The Hartree–Fock weight in quartet TiF, from energy moments

TiF has a bond of 1.78 Å, with z pointing from Ti to F. Ĥ is the Coulomb Hamiltonian of 9 electrons (22 more are frozen) in 9 orbitals: 8σ² 3π⁴ 9σ¹ 1δ² of Hartree–Fock (ROHF) in def2-TZVP, and the 3 virtual combinations closest to the MINAO space. Its rounded integrals define a finite-basis problem, not the continuum one. Energies are in mEh, with totals counted from E(ROHF) = −947.941 Eh. The spin-averaged Fock levels are 8σ −603 (93% on F), 3π −579 (96% on F), 9σ −99 (99% on Ti), 1δ −38 (100% on Ti), 4π 223 (97% on Ti) and 10σ 266 (92% on Ti). Percentages are uncertified weights of orbitals on atoms and, below, of vectors in excitations i → a of the ROHF determinant (only the largest are listed).

ψ is the lowest of 1472 ⁴A₂ states (in C₂v), with energy E₀. Bound w = |⟨Φ|ψ⟩|², for the ROHF determinant Φ, from its Lanczos coefficients a_k (diagonal) and b_k, which encode its energy moments, and a sharp floor under the second level. Bounds are rounded outwards. Widths are taken from the printed bounds; other table entries, intermediate steps and diagnostics use unrounded values.

As exceptions, (V/D)², the share of the variance and the share of the slack come from the printed numbers.

The second ⁴A₂ level (89% 1δ² → 4π²), rounded down, is β = 54. A verified Cholesky factorization of Ĥ − β plus a rank-one term proves that only ψ lies below it (this step needs the whole matrix, and is not timed below). So w is Φ's whole weight below 54. These are the heaviest excitations in ψ, each with the norm V and mean energy D of its part of ĤΦ, and the first-order weight (V/D)² (all uncertified):
excitation | coupling V | energy D | (V/D)² | weight in ψ
1δ² → 4π² | 21 | 53 | 0.16 | 0.097
8σ 3π → 4π 10σ | 79 | 1807 | 0.0019 | 0.0026
3π² → 4π² | 61 | 1843 | 0.0011 | 0.0015
3π → 4π | 10 | 516 | 0.00038 | 0.0014
8σ → 10σ | 13 | 530 | 0.00060 | 0.0013

Their V² make up 82% of the variance, b₁² = 114.34². With a₁ = 0, Cantelli's inequality gives w ≥ 54²/(54² + 114.34²) ≈ 0.182. Next, a₂ = 1829.90, so the Ritz values are 914.95 ∓ √(914.95² + 114.34²) = −7.12 and 1837.02. As E₀ is below the first, averaging (Ĥ − 1837.02)² in Φ gives w ≤ (114.34² + 1837.02²)/1844.14² ≈ 0.997 (Gauss). For the other side, the pivots of the Lanczos matrix minus β start from d₁ = −54, with d₂ = 1829.90 − 54 + 114.34²/54 = 2018.0. Closing the chain with a* = β + b₂²/d₂ = 54 + 1046.36²/2018.0 = 596.6 makes β an eigenvalue, with the levels −59.4, 54 and 2431.8 (Gauss–Radau) and the lowest eigenvector (1, −0.5194, 0.8286). No spectrum with these moments has less weight below β (Chebyshev–Markov–Stieltjes), so w ≥ 1/(1 + 0.5194² + 0.8286²) ≈ 0.511.

Repeating this for 10 steps (11 ms to find a_k and b_k), the lowest levels also enclose E₀ (Lehmann, Ritz). The last column uses the uncertified w = 0.8943:
k | a_k | b_k | d_k | a* | E₀ ≥ | E₀ ≤ | w ≥ | w ≤ | width/(1 − w)
1 | 0 | 114 | −54 | −188 | −242.2 | 0 | 0.182 | 1 | 7.7
2 | 1830 | 1046 | 2018 | 597 | −59.4 | −7.1 | 0.511 | 0.997 | 4.6
3 | 3413 | 2200 | 2817 | 1772 | −31.1 | −8.6 | 0.703 | 0.994 | 2.8
4 | 4701 | 3144 | 2930 | 3427 | −23.9 | −9.4 | 0.778 | 0.992 | 2.0
5 | 6378 | 3650 | 2951 | 4569 | −21.4 | −10.3 | 0.809 | 0.988 | 1.7
6 | 8161 | 3589 | 3591 | 3642 | −19.7 | −11.3 | 0.831 | 0.982 | 1.4
7 | 9381 | 2802 | 5740 | 1422 | −16.4 | −11.8 | 0.884 | 0.978 | 0.89
8 | 2043 | 1673 | 621 | 4561 | −16.1 | −12.7 | 0.889 | 0.967 | 0.74
9 | 7829 | 4055 | 3268 | 5085 | −16.0 | −13.5 | 0.891 | 0.954 | 0.60
10 | 7284 | 3234 | 2199 | 4810 | −15.9 | −14.4 | 0.893 | 0.935 | 0.40

At k = 3, 66% of the slack is in the lower bound, whose spectrum puts 0.29 at 54. The true second level has 0.096, and the heaviest excited levels have 0.096 at 54 (89% 1δ² → 4π²), 0.0012 at 401 (68% 3π → 4π) and 0.0014 at 486 (29% 8σ → 10σ), uncertified. Lowering β to 19 or −2 would leave w ≥ 0.316 or 0.019. Knowing E₀ = −15.83 would give Eckart's w ≥ 54/69.83 ≈ 0.773, and Gordon's w ≤ 1/(1 + (15.83/114.34)²) ≈ 0.982, and then [0.863, 0.964] at k = 2, [0.878, 0.945] at k = 3 and [0.884, 0.932] at k = 4.

Varying Ti–F, with new orbitals each time:
Ti–F | b₁ | a₂ | b₂ | β | w ≥ (Cantelli) | w at k = 2 | w later | heaviest excitation
1.60 Å | 156 | 1993 | 1143 | 78 | 0.200 | [0.543, 0.994] | [0.9427, 0.9462] at k = 13 | 4.3% 1δ² → 4π²
1.78 Å | 114 | 1830 | 1046 | 54 | 0.182 | [0.511, 0.997] | [0.8941, 0.8985] at k = 14 | 9.7% 1δ² → 4π²
2.00 Å | 81 | 1644 | 948 | 28 | 0.106 | [0.363, 0.998] | [0.7973, 0.8016] at k = 20 | 19% 1δ² → 4π²
2.10 Å | 70 | 1557 | 916 | 19 | 0.067 | [0.260, 0.998] | [0.7496, 0.7557] at k = 20 | 24% 1δ² → 4π²

So w falls at each step from 1.60 Å to 2.10 Å.